Orientation of 3,3,3-trichloropropyne in 100 kV/cm and 50 GW/cm²

Treat 3,3,3-trichloropropyne (SMILES C#CC(Cl)(Cl)Cl) as a rigid symmetric top with B = 1.611 GHz. A static field of 100 kV/cm acts on its dipole of 1.85 D, and a nonresonant laser of 50 GW/cm², polarized along that field, acts on its polarizability anisotropy of 2.5 Å³ (B3LYP/def2-SVPD). The coupling is 0.5034 GHz per D·kV/cm and 0.3163 GHz per Å³·GW/cm². In units of B, rounded, with constants dropped and nuclear spin ignored,

H = J² − 57.8 cos θ − 24.5 cos²θ,

where θ is the angle between axis and field. The angular momentum J has projection M = 2 on the field and K = −2 on the axis. Bound the lowest energy E in this sector, and its ⟨cos θ⟩. All claims are about this model, not about experiment.

Bounds, including derived ones and the tabulated min U and max U, are rounded outwards (lower ones down, upper ones up). Slacks come from the printed numbers.

Put c = cos θ and write the state's θ dependence as (1 − c)²f(c). Then H takes f to −(1 − c²)f″ + (4 + 6c)f′ + (6 − 57.8c − 24.5c²)f. Dropping the derivatives gives E ≥ −76.30, from c = 1. The field-free state f = 1 has ⟨c⟩ = −2/3 and ⟨c²⟩ = 11/21, so E ≤ 31.70.

For f = exp(∫W dc) the local energy is

U = 6 − 57.8c − 24.5c² + (4 + 6c)W − (1 − c²)(W′ + W²),

and Barta's inequalities put E between its least and greatest values on [−1, 1]. The least is concave in W, so finding a good polynomial W is a convex problem.

W = 6.35 gives U = −8.9225 − 19.7c + 15.8225c², with minimum −15.054 at c = 0.62.

W = 6.788 − 0.626c gives U ≈ −12.29894 − 11.07742c + 16.80307c² − 8.49858c³ + 0.39188c⁴, with minima −14.6868 at c = 0.56 and −14.6800 at c = 1.

W = 7.0415 − 1.2687c + 0.41c² gives U ≈ −14.148022 − 3.578698c + 10.458193c² − 13.546768c³ + 7.21553c⁴ − 1.040334c⁵ + 0.1681c⁶, with minima −14.59847 at c = 0.39 and −14.59839 at c = 0.74.

In the table, Ritz's upper bound uses a polynomial f of one degree more than W. Degree 25 gives E ≤ −14.58911944, which is 46.3 below the field-free state's energy. Slack is the distance from min U up to that bound, relative to 46.3. The moments are those of the dual optimum, an uncertified distribution on the lowest points of U.

degree of W | min U | slack | max U | Ritz | ⟨c⟩ | ⟨c²⟩ | time
0 | −15.06 | 1.0% | 27 | 18 | 0.624 | 0.390 | 30 ms
1 | −14.687 | 0.21% | 25 | 4 | 0.616 | 0.402 | 50 ms
2 | −14.5985 | 0.020% | 22 | −5.7 | 0.615 | 0.406 | 70 ms
3 | −14.5916 | 0.0054% | 21 | −10.9 | 0.615 | 0.406 | 100 ms
5 | −14.58925 | 0.00028% | 17 | −14.29 | 0.615 | 0.406 | 200 ms
7 | −14.589130 | 2.3×10⁻⁵% | 13 | −14.5816 | 0.615 | 0.406 | 300 ms
10 | −14.58911998 | 1.2×10⁻⁶% | 9 | −14.5891150 | 0.615 | 0.406 | 700 ms

The state of degree 25 has ⟨c⟩ = 0.615 and ⟨c²⟩ = 0.406. Altogether −14.58911998 ≤ E ≤ −14.58911944, or about −23.50 GHz for 3,3,3-trichloropropyne. Barta's lower bound is closer than Ritz's upper one in every row. The constant W = 57.8/6 would make U flat, and the bound exact, if the cos²θ coupling were W² ≈ 92.8 in place of 24.5.

E is concave in the coupling x = 57.8 of cos θ, with slope −⟨cos θ⟩. Lower bounds on either side (each from its own W), with the Ritz bound at x (rounded up), therefore enclose the slope. W of degree 0 gives E ≥ −9 at x = 47.8 and E ≥ −21.5 at 67.8, so (−9 + 14.5)/10 ≤ ⟨cos θ⟩ ≤ (−14.5 + 21.5)/10, or 0.55 ≤ ⟨cos θ⟩ ≤ 0.70. W of degree 1 gives E ≥ −8.67 at x = 47.8 and E ≥ −20.97 at 67.8, so (−8.67 + 14.58)/10 ≤ ⟨cos θ⟩ ≤ (−14.58 + 20.97)/10, or 0.591 ≤ ⟨cos θ⟩ ≤ 0.639. W of degree 10 gives E ≥ −14.5706712 at x = 57.77 and E ≥ −14.6075713 at 57.83, so (−14.5706712 + 14.5891194)/0.03 ≤ ⟨cos θ⟩ ≤ (−14.5891194 + 14.6075713)/0.03, or 0.61494 ≤ ⟨cos θ⟩ ≤ 0.61507. The mean dipole of 3,3,3-trichloropropyne along the field is between 1.13763 and 1.13788 D.

Gaps and ratios use the printed bounds unless stated. Intermediate decimals and uncertified values are each rounded from full precision. The final lower bound is the table's at degree 10.